Bound states of a network with three attractive vertices and one lead

The wires are BC, BD, BJ, EG, GH of length 1; AC, DF, FH, GI of length 2; AB, DE, HJ of length 3. A half-infinite lead starts at D. A continuous ψ has the energy ∫ψ′² + Σαψ(vertex)², with α = −1 at B and J; α = −1/2 at F; α = 0 at D and I; α = 1 at A, C and H; α = 2 at G; α = 3 at E. Count the levels λ = −κ² below the continuum, and bound them.

Bounds on λ and κ are rounded outwards (lower ones down, upper ones up), and for the supersolution κ coth κℓ is rounded down and κ/sinh κℓ up. Percentages and factors come from the printed bounds, and are rounded up.

For given vertex values, named after the vertices, the least energy is approached with ψ linear on the wires and nearly constant on the leads:

11A²/6 + 7B²/3 + 5C²/2 + 11D²/6 + 13E²/3 + F²/2 + 9G²/2 + 17H²/6 + I²/2 + J²/3 − 2AB/3 − AC − 2BC − 2BD − 2BJ − 2DE/3 − DF − 2EG − FH − 2GH − GI − 2HJ/3
= (1/2)(I − G)² + (11/6)(A − 2B/11 − 3C/11)² + (26/11)(C − 6B/13)² + (23/13)(B − 13D/23 − 13J/23)² + (13/3)(E − D/13 − 3G/13)² + (1/2)(F − D − H)² + (49/13)(G − D/49 − 13H/49)² + (835/1127)(D − 1173H/1670 − 637J/835)² + (17059/10020)(H − 7318J/17059)² − (16656/17059)J².

With one negative square, there is exactly one negative level.

Cutting every wire at its midpoint lowers all levels, and forcing ψ = 0 at a vertex's neighbours raises the lowest. Either way, each attractive vertex is left at the centre of a star, whose κ solves one equation.

vertex | cut star | pinned star
B | κ[3 tanh(κ/2) + tanh(3κ/2)] = 1, κ ≤ 0.616 | unbound: Σ1/ℓ = 10/3 ≥ 1
F | κ[2 tanh(κ)] = 1/2, κ ≤ 0.522 | unbound: Σ1/ℓ = 1 ≥ 1/2
J | κ[tanh(κ/2) + tanh(3κ/2)] = 1, κ ≤ 0.816 | unbound: Σ1/ℓ = 4/3 ≥ 1

So λ₁ ≥ −0.666. No pinned star binds, though the network does.

For given vertex values, the least energy plus κ²∫ψ² is a quadratic form. Its matrix Q has the diagonal α + κ×(leads) + Σκ coth κℓ and the off-diagonals −κ/sinh κℓ. At κ = 0.43, (κ coth κℓ, κ/sinh κℓ) is (1.060, 0.970) for ℓ = 1; (0.617, 0.444) for ℓ = 2; (0.500, 0.257) for ℓ = 3. Rounded down and applied to (13, 60, 24, 27, 3, 25, 4, 14, 3, 111), Q gives

A: 2.117×13 − 0.257×60 − 0.444×24 = 1.445
B: 2.680×60 − 0.257×13 − 0.970×(24 + 27 + 111) = 0.319
C: 2.677×24 − 0.444×13 − 0.970×60 = 0.276
D: 2.607×27 − 0.970×60 − 0.257×3 − 0.444×25 = 0.318
E: 4.560×3 − 0.257×27 − 0.970×4 = 2.861
F: 0.734×25 − 0.444×(27 + 14) = 0.146
G: 4.737×4 − 0.970×(3 + 14) − 0.444×3 = 1.126
H: 3.177×14 − 0.444×25 − 0.970×4 − 0.257×111 = 0.971
I: 0.617×3 − 0.444×4 = 0.075
J: 0.560×111 − 0.970×60 − 0.257×14 = 0.362

Such a positive vector with no negative row (a supersolution) makes Q positive semidefinite, so λ₁ ≥ −0.1849. In general Q has one negative pivot for each level below −κ². Take the pivots from A to J.

At κ = 0.424 they are 2.11, 2.64, 2.18, 2.17, 4.52, 0.637, 4.52, 2.65, 0.567, 0.00052, and at 0.423 the negative one is J's −0.0015, so −0.17978 ≤ λ₁ ≤ −0.17892.

Against that upper bound, κ² of the deepest cut star overstates the binding energy by at most a factor of 3.8, and the supersolution, with κ set just above the numerical ground state's, overstates it by at most 3.4%.

With R the inverse of the zero-energy form's matrix, changing one α by −1/Rᵥᵥ makes that form singular, and a level passes through zero.

vertex | α | Rᵥᵥ | the count becomes
A | 1 | 0.5480 | 2 for α < about −0.825
B | −1 | −0.3052 | 0 for α ≥ about 2.28
C | 1 | 497/1388 | 2 for α < −891/497 ≈ −1.79
D | 0 | 0.4796 | 2 for α < about −2.09
E | 3 | 0.2490 | 2 for α < about −1.02
F | −1/2 | 2.768 | 2 for α < about −0.861
G | 2 | 305/1041 | 2 for α < −431/305 ≈ −1.41
H | 1 | 0.3989 | 2 for α < about −1.51
I | 0 | 2.293 | 2 for α < about −0.436
J | −1 | −1.0242 | 0 for α ≥ about −0.0236